A particle in a polyomino of 17 squares

· · · A B ·
· C D E F G
H I J K L ·
M N O · · ·
P · Q · · ·

A to Q are unit squares. Bound the lowest eigenvalue λ of the continuum −∇² in the lettered region, with ψ = 0 on its walls. Is the five-point finite-difference eigenvalue a bound here?

Bounds are rounded outwards (lower ones down, upper ones up). Gaps and percentages come from the printed bounds.

Enlarging the region lowers λ, so the enclosing 6×5 box gives λ ≥ π²(1/36 + 1/25) ≥ 0.6689. Rounding it into a disc of the same area 17 also lowers it (Faber–Krahn), so λ ≥ 2.4048²π/17 ≥ 1.068. Along a wall-to-wall chord of length ℓ, the kinetic energy is at least π²/ℓ² per unit probability. Summed over the axis-parallel chords through a point, 1/ℓ² is 1/25 + 1/16 = 41/400 in D and J; 1/25 + 1/9 = 34/225 in C, E, F, H, I, K and L; 1/16 + 1/9 = 25/144 in O; 1/9 + 1/9 = 2/9 in M and N; 1/9 + 1/4 = 13/36 in A and B; 1/25 + 1 = 26/25 in G; and no less in P and Q. So λ ≥ 41π²/400 ≥ 1.011.

The inscribed 4×2 rectangle CDEFIJKL gives λ ≤ 5π²/16 ≤ 3.085. A better trial state mixes the normalized ground states of four rectangles, each extended by zero: u₁ on CDEFIJKL (4×2, level 3.085), u₂ on ABEFKL (2×3, level 3.565), u₃ on CDIJNO (2×3, level 3.565) and u₄ on HIJMNO (3×2, level 3.565). Where they overlap, (∫uᵢuⱼ, ∫∇uᵢ·∇uⱼ) is (0.486, 0.834) for u₁u₂ and u₁u₃; (0.140, −0.385) for u₁u₄; (0.656, 1.44) for u₃u₄. These are rounded to the safe side, and ψ = 10u₁ + 3u₂ + 4u₃ + 7u₄ has ∫ψ² ≥ 298.376 and ∫|∇ψ|² ≤ 715.81, so λ ≤ 2.400.

Hersch's method gives each shared edge its own number p, and adds p∫ψ² over that edge to the energy on one side and −p∫ψ² on the other, which changes nothing in total. Each square then separates into intervals with these Robin coefficients at their ends (∞ at walls), and λ is at least the lowest square's level. The table gives each interval's two coefficients and its ground state, with rounded constants and coordinates measured within the square, and adds up the exact levels, each rounded down.

square | x ends: ground state | y ends: ground state | level ≥
A | (∞, 0.39): sin(1.79x) | (−1.41, ∞): sinh(1.16(1−y)) | 3.189 − 1.336 = 1.853
B | (−0.39, ∞): sin(1.27(1−x)) | (−0.92, ∞): sin(0.486(1−y)) | 1.622 + 0.236 = 1.858
C | (∞, −0.35): sin(1.31x) | (−0.95, ∞): sin(0.385(1−y)) | 1.715 + 0.148 = 1.863
D | (0.35, −0.29): sinh(0.202x + 0.66) | (−0.27, ∞): sin(1.38(1−y)) | −0.041 + 1.896 = 1.855
E | (0.29, 0.54): cos(0.874x − 0.32) | (0.11, 1.41): cos(1.04y − 0.11) | 0.763 + 1.082 = 1.845
F | (−0.54, 2.85): sin(0.656(1−x) + 0.23) | (0.71, 0.92): cos(1.19y − 0.54) | 0.430 + 1.424 = 1.854
G | (−2.85, ∞): sinh(2.83(1−x)) | (∞, ∞): sin(πy) | −8.011 + 9.869 = 1.858
H | (∞, −1.4): sinh(1.14x) | (0.38, ∞): sin(1.78(1−y)) | −1.301 + 3.171 = 1.870
I | (1.4, −0.18): sin(0.824x + 0.53) | (0.41, 0.95): cos(1.08y − 0.36) | 0.678 + 1.171 = 1.849
J | (0.18, 0.63): cos(0.848x − 0.21) | (1.12, 0.27): cos(1.06y − 0.81) | 0.719 + 1.126 = 1.845
K | (−0.63, 0.63): exp(−0.63x) | (∞, −0.11): sin(1.50y) | −0.397 + 2.242 = 1.845
L | (−0.63, ∞): sin(1.02(1−x)) | (∞, −0.71): sin(0.906y) | 1.031 + 0.821 = 1.852
M | (∞, −0.6): sin(1.05x) | (2.85, −0.38): sin(0.862y + 0.29) | 1.108 + 0.742 = 1.850
N | (0.6, −0.17): cos(0.535x − 0.84) | (∞, −0.41): sin(1.26y) | 0.286 + 1.575 = 1.861
O | (0.17, ∞): sin(1.67(1−x)) | (2.85, −1.12): sinh(0.973y + 0.36) | 2.795 − 0.948 = 1.847
P | (∞, ∞): sin(πx) | (∞, −2.85): sinh(2.83y) | 9.869 − 8.011 = 1.858
Q | (∞, ∞): sin(πx) | (∞, −2.85): sinh(2.83y) | 9.869 − 8.011 = 1.858

Hence λ ≥ 1.845, set by E, J and K. Subdividing tightens this. Each row below uses the optimal p on its grid for the lower bound, and Rayleigh–Ritz with piecewise biquadratic functions for the upper one. Graded parts grow as 1:3:5:… from both ends.

parts per side | numbers p | functions | lower | upper | gap/upper | time
1 | 22 | 45 | 1.850 | 2.093 | 12% | 10 ms
2 equal | 112 | 225 | 1.947 | 2.069 | 5.9% | 30 ms
4 equal | 496 | 993 | 2.004 | 2.060 | 2.7% | 60 ms
8 equal | 2080 | 4161 | 2.032 | 2.057 | 1.2% | 0.2 s
8 graded | 2080 | 4161 | 2.040 | 2.055 | 0.73% | 0.2 s
16 graded | 8512 | 17025 | 2.0500 | 2.0538 | 0.19% | 1.2 s

The certificate's 1.845 closes 79% of the gap between Faber–Krahn's 1.068 and the upper bound 2.0538.

On a box, the five-point Laplacian always underestimates λ. On this region it gives, in floating point:

spacing | inner points | eigenvalue | verdict
1/2 | 45 | 2.1591 | too high
1/3 | 118 | 2.1245 | too high
1/4 | 225 | 2.1053 | too high
1/6 | 541 | 2.0858 | too high
1/8 | 993 | 2.0763 | too high
1/12 | 2305 | 2.0673 | too high
1/16 | 4161 | 2.0632 | too high
1/24 | 9505 | 2.0593 | too high

So it is not a lower bound here.